Rotating before bounding: eight Pauli strings on two qubits

Each site has a spin ½ with Pauli matrices X, Y, Z, and a string is a product of these. Enclose the lowest eigenvalue E₀ of
  (a) H = −Y₁ − X₂ + 2Z₂ + 2X₁X₂ + 2Z₁X₂ + 2Y₁X₂ + X₁Z₂ + 2X₁Y₂
  (b) H = −2Y₁ + 3X₂ + 4Z₂ − 4X₁X₂ + Z₁X₂ + 3Y₁X₂ − 4X₁Z₂ − 2X₁Y₂
  (c) H = 2Y₁ + X₂ − 3Z₂ + 3X₁X₂ − 2Z₁X₂ + Y₁X₂ − 2X₁Z₂ − 3X₁Y₂

Bounds, including intermediate ones, are rounded outwards (lower ones down, upper ones up). Percentages come from the rounded numbers as printed.

(a) A sum Σ aP of mutually anticommuting strings squares to Σ a², so it is at least −√(Σ a²). Splitting the terms into such groups,
  −X₂ + X₁Z₂ + 2X₁Y₂ ≥ −√(1 + 1 + 4) = −√6
  2X₁X₂ + 2Z₁X₂ + 2Y₁X₂ + 2Z₂ ≥ −√(4 + 4 + 4 + 4) = −4
  −Y₁ ≥ −1
and E₀ ≥ −5 − √6 ≥ −7.4495.

A unitary U = exp(iθG/2) keeps the spectrum but changes this bound, so G and θ can be chosen to improve it. A string P that anticommutes with G becomes U†PU = cP + i·sPG, where c = cos θ and s = sin θ. G = Z₁Y₂ with c = 0.96, s = 0.28 sends
  −Y₁ → −0.96Y₁ + 0.28X₁Y₂, −X₂ → −0.96X₂ + 0.28Z₁Z₂, 2Z₂ → 1.92Z₂ + 0.56Z₁X₂, 2Z₁X₂ → 1.92Z₁X₂ − 0.56Z₂, 2X₁Y₂ → 1.92X₁Y₂ + 0.56Y₁
and gives H′ = −0.4Y₁ + 2.2X₁Y₂ − 0.96X₂ + 0.28Z₁Z₂ + 1.36Z₂ + 2.48Z₁X₂ + 2X₁X₂ + 2Y₁X₂ + X₁Z₂.

Grouping again,
  −0.4Y₁ + 0.28Z₁Z₂ ≥ −0.489
  −0.96X₂ + X₁Z₂ + 2.2X₁Y₂ ≥ −2.601
  2X₁X₂ + 2.48Z₁X₂ + 2Y₁X₂ + 1.36Z₂ ≥ −4
so E₀ ≥ −7.09.

For an upper bound, use the original H and take the state (unnormalized, with Z = 1 on ↑):
  (2 − 3i)|↑↑⟩ + (−1 + 2i)|↑↓⟩ − 2|↓↑⟩ − 6|↓↓⟩ on sites 1 and 2, with ⟨Y₁⟩ = 6/29, ⟨X₂⟩ = 4/29, ⟨Z₂⟩ = −12/29, ⟨X₁X₂⟩ = ⟨X₁Z₂⟩ = −10/29, ⟨X₁Y₂⟩ = −22/29, ⟨Y₁X₂⟩ = −14/29, ⟨Z₁X₂⟩ = −20/29
This gives ⟨H⟩ = −6/29 − 4/29 + 2·(−12/29) + 2·(−10/29) + 2·(−20/29) + 2·(−14/29) − 10/29 + 2·(−22/29) = −176/29 ≤ −6.0689.

Hence −7.09 ≤ E₀ ≤ −6.0689, a gap of 17% of the trial energy's depth below the spectrum's mean (at 0). Numerically (uncertified) E₀ ≈ −6.0790, so the lower bound has over 99% of the slack.

(b) Grouping the terms,
  3X₂ − 4X₁Z₂ − 2X₁Y₂ ≥ −√(9 + 16 + 4) = −√29
  −4X₁X₂ + Z₁X₂ + 3Y₁X₂ + 4Z₂ ≥ −√(16 + 1 + 9 + 16) = −√42
  −2Y₁ ≥ −2
and E₀ ≥ −2 − √29 − √42 ≥ −13.8660.

G = X₁Y₂ with c = 0.6, s = −0.8 sends
  −2Y₁ → −1.2Y₁ + 1.6Z₁Y₂, 3X₂ → 1.8X₂ + 2.4X₁Z₂, 4Z₂ → 2.4Z₂ − 3.2X₁X₂, −4X₁X₂ → −2.4X₁X₂ − 3.2Z₂, −4X₁Z₂ → −2.4X₁Z₂ + 3.2X₂
and gives H′ = −1.2Y₁ + 1.6Z₁Y₂ + 5X₂ − 0.8Z₂ − 5.6X₁X₂ + Z₁X₂ + 3Y₁X₂ − 2X₁Y₂.
G = Z₁X₂ with c = 0.96, s = −0.28 sends
  −1.2Y₁ → −1.152Y₁ − 0.336X₁X₂, 1.6Z₁Y₂ → 1.536Z₁Y₂ − 0.448Z₂, −0.8Z₂ → −0.768Z₂ − 0.224Z₁Y₂, −5.6X₁X₂ → −5.376X₁X₂ + 1.568Y₁, 3Y₁X₂ → 2.88Y₁X₂ + 0.84X₁
and gives H″ = 0.416Y₁ − 5.712X₁X₂ + 1.312Z₁Y₂ − 1.216Z₂ + 5X₂ + Z₁X₂ + 2.88Y₁X₂ + 0.84X₁ − 2X₁Y₂.
G = Z₂ with c = 0.6, s = 0.8 sends
  −5.712X₁X₂ → −3.4272X₁X₂ − 4.5696X₁Y₂, 1.312Z₁Y₂ → 0.7872Z₁Y₂ − 1.0496Z₁X₂, 5X₂ → 3X₂ + 4Y₂, Z₁X₂ → 0.6Z₁X₂ + 0.8Z₁Y₂, 2.88Y₁X₂ → 1.728Y₁X₂ + 2.304Y₁Y₂, −2X₁Y₂ → −1.2X₁Y₂ + 1.6X₁X₂
and gives H‴ = 0.416Y₁ − 1.8272X₁X₂ − 5.7696X₁Y₂ + 1.5872Z₁Y₂ − 0.4496Z₁X₂ − 1.216Z₂ + 3X₂ + 4Y₂ + 1.728Y₁X₂ + 2.304Y₁Y₂ + 0.84X₁.

Grouping again,
  0.84X₁ + 0.416Y₁ ≥ −0.938
  3X₂ − 1.216Z₂ − 5.7696X₁Y₂ + 1.5872Z₁Y₂ + 2.304Y₁Y₂ ≥ −7.183
  −1.8272X₁X₂ − 0.4496Z₁X₂ + 1.728Y₁X₂ + 4Y₂ ≥ −4.747
so E₀ ≥ −12.868.

For an upper bound, use the original H and take the state:
  (3 + i)|↑↑⟩ − 7|↑↓⟩ + (−2 + 3i)|↓↑⟩ + (5 − 2i)|↓↓⟩ on sites 1 and 2, with ⟨Y₁⟩ = 50/101, ⟨X₂⟩ = −74/101, ⟨Z₂⟩ = −55/101, ⟨X₁X₂⟩ = 54/101, ⟨X₁Y₂⟩ = 20/101, ⟨X₁Z₂⟩ = 64/101, ⟨Y₁X₂⟩ = −64/101, ⟨Z₁X₂⟩ = −10/101
This gives ⟨H⟩ = −2·(50/101) + 3·(−74/101) + 4·(−55/101) − 4·(54/101) − 10/101 + 3·(−64/101) − 4·(64/101) − 2·(20/101) = −1256/101 ≤ −12.4356.

Hence −12.868 ≤ E₀ ≤ −12.4356, a gap of 3.5% of the trial energy's depth below the spectrum's mean (at 0). Numerically E₀ ≈ −12.4770, so the lower bound has 90% of the slack.

(c) Grouping the terms,
  2Y₁ + 3X₁X₂ − 2X₁Z₂ − 3X₁Y₂ ≥ −√(4 + 9 + 4 + 9) = −√26
  −2Z₁X₂ + Y₁X₂ − 3Z₂ ≥ −√(4 + 1 + 9) = −√14
  X₂ ≥ −1
and E₀ ≥ −1 − √14 − √26 ≥ −9.8407.

G = X₁X₂ with c = 0.6, s = 0.8 sends
  2Y₁ → 1.2Y₁ + 1.6Z₁X₂, −3Z₂ → −1.8Z₂ + 2.4X₁Y₂, −2Z₁X₂ → −1.2Z₁X₂ + 1.6Y₁, Y₁X₂ → 0.6Y₁X₂ + 0.8Z₁, −2X₁Z₂ → −1.2X₁Z₂ + 1.6Y₂, −3X₁Y₂ → −1.8X₁Y₂ − 2.4Z₂
and gives H′ = 2.8Y₁ + 0.4Z₁X₂ + X₂ − 4.2Z₂ + 0.6X₁Y₂ + 3X₁X₂ + 0.6Y₁X₂ + 0.8Z₁ − 1.2X₁Z₂ + 1.6Y₂.
G = Y₂ with c = 0.96, s = 0.28 sends
  0.4Z₁X₂ → 0.384Z₁X₂ − 0.112Z₁Z₂, X₂ → 0.96X₂ − 0.28Z₂, −4.2Z₂ → −4.032Z₂ − 1.176X₂, 3X₁X₂ → 2.88X₁X₂ − 0.84X₁Z₂, 0.6Y₁X₂ → 0.576Y₁X₂ − 0.168Y₁Z₂, −1.2X₁Z₂ → −1.152X₁Z₂ − 0.336X₁X₂
and gives H″ = 2.8Y₁ + 0.384Z₁X₂ − 0.112Z₁Z₂ − 0.216X₂ − 4.312Z₂ + 0.6X₁Y₂ + 2.544X₁X₂ − 1.992X₁Z₂ + 0.576Y₁X₂ − 0.168Y₁Z₂ + 0.8Z₁ + 1.6Y₂.

Grouping again,
  0.8Z₁ + 2.8Y₁ − 1.992X₁Z₂ + 0.6X₁Y₂ ≥ −3.579
  −0.216X₂ − 0.112Z₁Z₂ − 0.168Y₁Z₂ ≥ −0.296
  2.544X₁X₂ + 0.384Z₁X₂ + 0.576Y₁X₂ − 4.312Z₂ + 1.6Y₂ ≥ −5.302
so E₀ ≥ −9.177.

For an upper bound, use the original H and take the state:
  (4 + 5i)|↑↑⟩ + (−1 + 2i)|↑↓⟩ + 7|↓↑⟩ + (−3 − i)|↓↓⟩ on sites 1 and 2, with ⟨Y₁⟩ = −8/15, ⟨X₂⟩ = −2/7, ⟨Z₂⟩ = 5/7, ⟨X₁X₂⟩ = −16/35, ⟨X₁Y₂⟩ = 10/21, ⟨X₁Z₂⟩ = ⟨Z₁X₂⟩ = 18/35, ⟨Y₁X₂⟩ = −2/35
This gives ⟨H⟩ = 2·(−8/15) − 2/7 − 3·(5/7) + 3·(−16/35) − 2·(18/35) − 2/35 − 2·(18/35) − 3·(10/21) = −883/105 ≤ −8.4095.

Hence −9.177 ≤ E₀ ≤ −8.4095, a gap of 9.1% of the trial energy's depth below the spectrum's mean (at 0). Numerically E₀ ≈ −8.4581, so the lower bound has 94% of the slack.